Barta bounds for the even (1,2) level of charges 1 and 1 in a plane at R = 4

An electron in ℝ² has H = −½Δ − 1/r_A − 1/r_B in atomic units, with A and B fixed 4 apart. With ξ = (r_A+r_B)/4 and η = (r_B−r_A)/4, the even (1,2) state is f(ξ)g(η), where f has one node and g has 2 nodes. We enclose its energy E without any integral.

Bounds are rounded outwards (lower ones down, upper ones up). Gaps come from the printed bounds.

For E = −(1/8)p², 2r_Ar_B(H−E) acts on fg as the sum of
X = −(ξ²−1)∂² − ξ∂ + p²(ξ²−1) − 8ξ and Y = −(1−η²)∂² + η∂ + p²(1−η²).
X's second eigenvalue α and Y's third β grow with p and cancel at this level, so α + β ≥ 0 at some p proves E ≥ −(1/8)p². Barta's inequality, applied between the nodes, keeps them within the ranges of Xf/f and Yg/g for trial functions with the right numbers of nodes. These ratios have poles unless Xf and Yg vanish at the nodes.

From below, take p = 1.37, t = (ξ−1)/(ξ+1) in [0,1), and f = (ξ+1)^(2.42) e^(−1.37ξ)h(t). Then Xf/f has the term (2.74×2.92 − 8)ξ ≥ 0.0008, and the rest is −7.8408 − 4.6464t − [t(1−t)²h″ + (0.5 − 2.64t − 3.34t²)h′]/h. Put h = (t−0.17)exp(∫v dt) with v ≈ 0.1935, which makes Xf vanish at 0.17. That makes the rest
−4.9964 − 0.1247t + 0.3342t² − 0.0374t³,
whose turning and end values are −4.9964 at t = 0, −5.0083 at 0.19 and −4.8243 at 1. Adding the ξ term's 0.0008, α ≥ −5.008.
Put g = (η+0.76)(η−0.76)exp(∫v dη) with v ≈ 0.3181η, which makes Yg vanish at −0.76 and 0.76. Then Yg/g = 1.8769 − 1.8769η² − (1−η²)(0.3181 + 0.1012η²) + η(0.3181η) − (−3.4626 − 1.2722η²), the last bracket coming from differentiating the factor (η+0.76)(η−0.76). That is
5.0214 − 0.0697η² + 0.1012η⁴,
whose turning and end values are 5.0214 at η = 0, 5.0094 at ±0.59 and 5.0529 at ±1. So β ≥ 5.009, α + β ≥ 0.001, and E ≥ −(1/8)(1.37)² ≥ −0.2347. Here and below, coefficients are shown rounded, but each step and value uses the exact ones.

From above, take p = 1.3635, and f = (ξ+1)^(2.4336) e^(−1.3635ξ)h(t). Then Xf/f has the term (2.727×2.9336 − 8)ξ ≤ −0.0000728, and the rest is −7.8532 − 4.7056t − [t(1−t)²h″ + (0.5 − 2.5868t − 3.3672t²)h′]/h. Put h = (t−0.17115)exp(∫v dt) with v ≈ 0.1759, which makes Xf vanish at 0.17115. That makes the rest
−5.0198 − 0.2709t + 0.3024t² − 0.0309t³,
whose turning and end values are −5.0198 at t = 0, −5.0836 at 0.48 and −5.0193 at 1. Adding the ξ term's −0.0000728, α ≤ −5.019.
Put g = (η+0.7587)(η−0.7587)exp(∫v dη) with v = ℓ + (η+0.7587)(η−0.7587)(−0.0119η), where ℓ ≈ 0.3096η has the least degree that makes Yg vanish at −0.7587 and 0.7587. Then Yg/g = 1.8591 − 1.8591η² − (1−η²)(0.3164 + 0.0644η² − 0.0075η⁴ + 0.0001η⁶) + η(0.3164η − 0.0119η³) − (−3.4745 − 1.2859η² + 0.0476η⁴)
= 5.0172 − 0.0048η² + 0.0125η⁴ − 0.0077η⁶ + 0.0001η⁸,
whose turning and end values are 5.0172 at η = 0, 5.0166 at ±0.50, 5.0175 at ±0.93 and 5.0174 at ±1. So β ≤ 5.018, α + β ≤ −0.001, and E ≤ −(1/8)(1.3635)² ≤ −0.2323.

At p = 1.37, α's floor −5.008 becomes −5.78 with the node 0.17 at 0.16 and −5.24 with the node 0.17 at 0.18. At p = 1.37, β's floor 5.009 becomes 4.04 with the node ±0.76 at ±0.71 and 4.23 with the node ±0.76 at ±0.81. Without (ξ+1)^(2.42), Xf/f would fall like −6.63ξ and give no bound.

Tuning p, the nodes and the polynomials in the two exponents, of the listed degrees in t and η, gives these bounds on E. It starts from a fit to the finite-difference results below. The slack is how far the floors lie under α and β at the true p.
degrees | lower | upper | gap/(−E) | slack under α, β | time
1, 2 | −0.2345 | −0.2322 | 0.98% | 0.01, 0.02 | 80 ms
1, 4 | −0.2340 | −0.2324 | 0.69% | 0.01, 0.0001 | 90 ms
2, 6 | −0.233571 | −0.233510 | 0.026% | 0.002, 3×10⁻⁶ | 90 ms
2, 8 | −0.233571 | −0.233510 | 0.026% | 0.002, <10⁻⁶ | 0.1 s
3, 10 | −0.2335187 | −0.2335173 | 0.00060% | 1×10⁻⁵, <10⁻⁶ | 0.1 s
4, 14 | −0.233518357 | −0.233518306 | 2.2×10⁻⁵% | 1×10⁻⁶, <10⁻⁶ | 0.1 s

Finite differences, uncertified, give E ≈ −0.233518 and α = −β ≈ −5.022, with f vanishing at t ≈ 0.171 and g vanishing at η ≈ ±0.759.